Two coupled potential curves

(a) A particle on the line with two internal states has H = −d²/dx² + [[V₁, C], [C, V₂]] (ħ²/2m = 1), with V₁ = x² + 2x, V₂ = 9x² − 6x + 4 and C = 5. Enclose its lowest energy E₀.
(b) As in (a), with V₁ = x² + 4x.

Bounds are rounded outwards (lower ones down, upper ones up). Gaps and percentages come from the rounded numbers as printed.

(a) Each channel obeys −d²/dx² ≥ W′ − W² with a W of its own. So with Uᵢ = Vᵢ + Wᵢ′ − Wᵢ², H ≥ E if U₁ > E and (U₁ − E)(U₂ − E) ≥ C² everywhere.

The uncoupled oscillators' W₁ = x + 1 and W₂ = 3x − 1 give the constants 0 and 6, so E₀ ≥ 3 − √(3² + 25) = 3 − √34 > −2.84.

Take W₁ = 5x/6 + 1/4 and W₂ = 8x/3 − 1/6, and E = −13/6. Then
  U₁ − E = 11x²/36 + 19x/12 + 47/16 = (11/36)(x + 57/22)² + 39/44
  U₂ − E = 17x²/9 − 46x/9 + 317/36
  (U₁ − E)(U₂ − E) − C² = 187x⁴/324 + 463x³/324 + 95x²/648 − 463x/432 + 499/576 = (187/324)(x² + 463x/374 − 3/4)² + 10325x²/80784 + 13/24
so E₀ ≥ −13/6 > −2.17.

Upper bound. Put exp(−a(x − bᵢ)²/2) in channel i, with overlap exp(−a(b₁ − b₂)²/4). For a = 3/2, b₁ = −1/2 and b₂ = 0, the channels' energies are 3/4 + 1/3 − 3/4 = 1/3 and 3/4 + 3 + 4 = 31/4, and their coupling is 5e^(−3/32). So E₀ ≤ 97/24 − √((89/24)² + 25e^(−3/16)) < −1.83.

So −2.17 ≤ E₀ ≤ −1.83, a gap of 24% of the height above the lower adiabatic curve's minimum (1.43). Numerically (uncertified) E₀ ≈ −1.983. On the same scale the lower bounds −2.84 and −2.17 miss it by 60% and 13%, and the upper by 11%.

(b) The uncoupled oscillators' W₁ = x + 2 and W₂ = 3x − 1 give the constants −3 and 6, so E₀ ≥ 3/2 − √((9/2)² + 25) = 3/2 − √181/2 > −5.227.

Take W₁ = W₂ = 2x/3 + 1, and E = −63/16. Then
  U₁ − E = 5x²/9 + 8x/3 + 173/48 = (5/9)(x + 12/5)² + 97/240
  U₂ − E = 77x²/9 − 22x/3 + 365/48
  (U₁ − E)(U₂ − E) − C² = 385x⁴/81 + 506x³/27 + 3349x²/216 − 443x/72 + 5545/2304 = (x − 3/20)²[(385/81)(x + 297/140)² + 12751/241920] + (1/256)(x − 799/36)² + 1/162000
so E₀ ≥ −63/16 > −3.938.

Take W₁ = 3x/4 + 4/3 and W₂ = 5x/4 + 5/24, and E = −23/6. Then
  U₁ − E = 7x²/16 + 2x + 101/36 = (7/16)(x + 16/7)² + 131/252
  U₂ − E = 119x²/16 − 313x/48 + 5207/576
  (U₁ − E)(U₂ − E) − C² = 833x⁴/256 + 9233x³/768 + 36187x²/3072 − 371x/1728 + 7507/20736 = (833/256)x²(x + 1319/714)² + (6611/9792)(x − 6307/39666)² + 109465/317328
so E₀ ≥ −23/6 > −3.834.

For a = 4/5, b₁ = −8/5 and b₂ = −3/5, the channels' energies are 2/5 + 5/8 − 96/25 = −563/200 and 2/5 + 45/8 + 271/25 = 3373/200, and their coupling is 5e^(−1/5). So E₀ ≤ 281/40 − √((246/25)² + 25e^(−2/5)) < −3.632.

So −3.834 ≤ E₀ ≤ −3.632, a gap of 24% of the height above the lower adiabatic curve's minimum (0.827). Numerically (uncertified) E₀ ≈ −3.6494. On the same scale the lower bounds −5.227, −3.938 and −3.834 miss it by 191%, 35% and 22%, and the upper by 2.1%.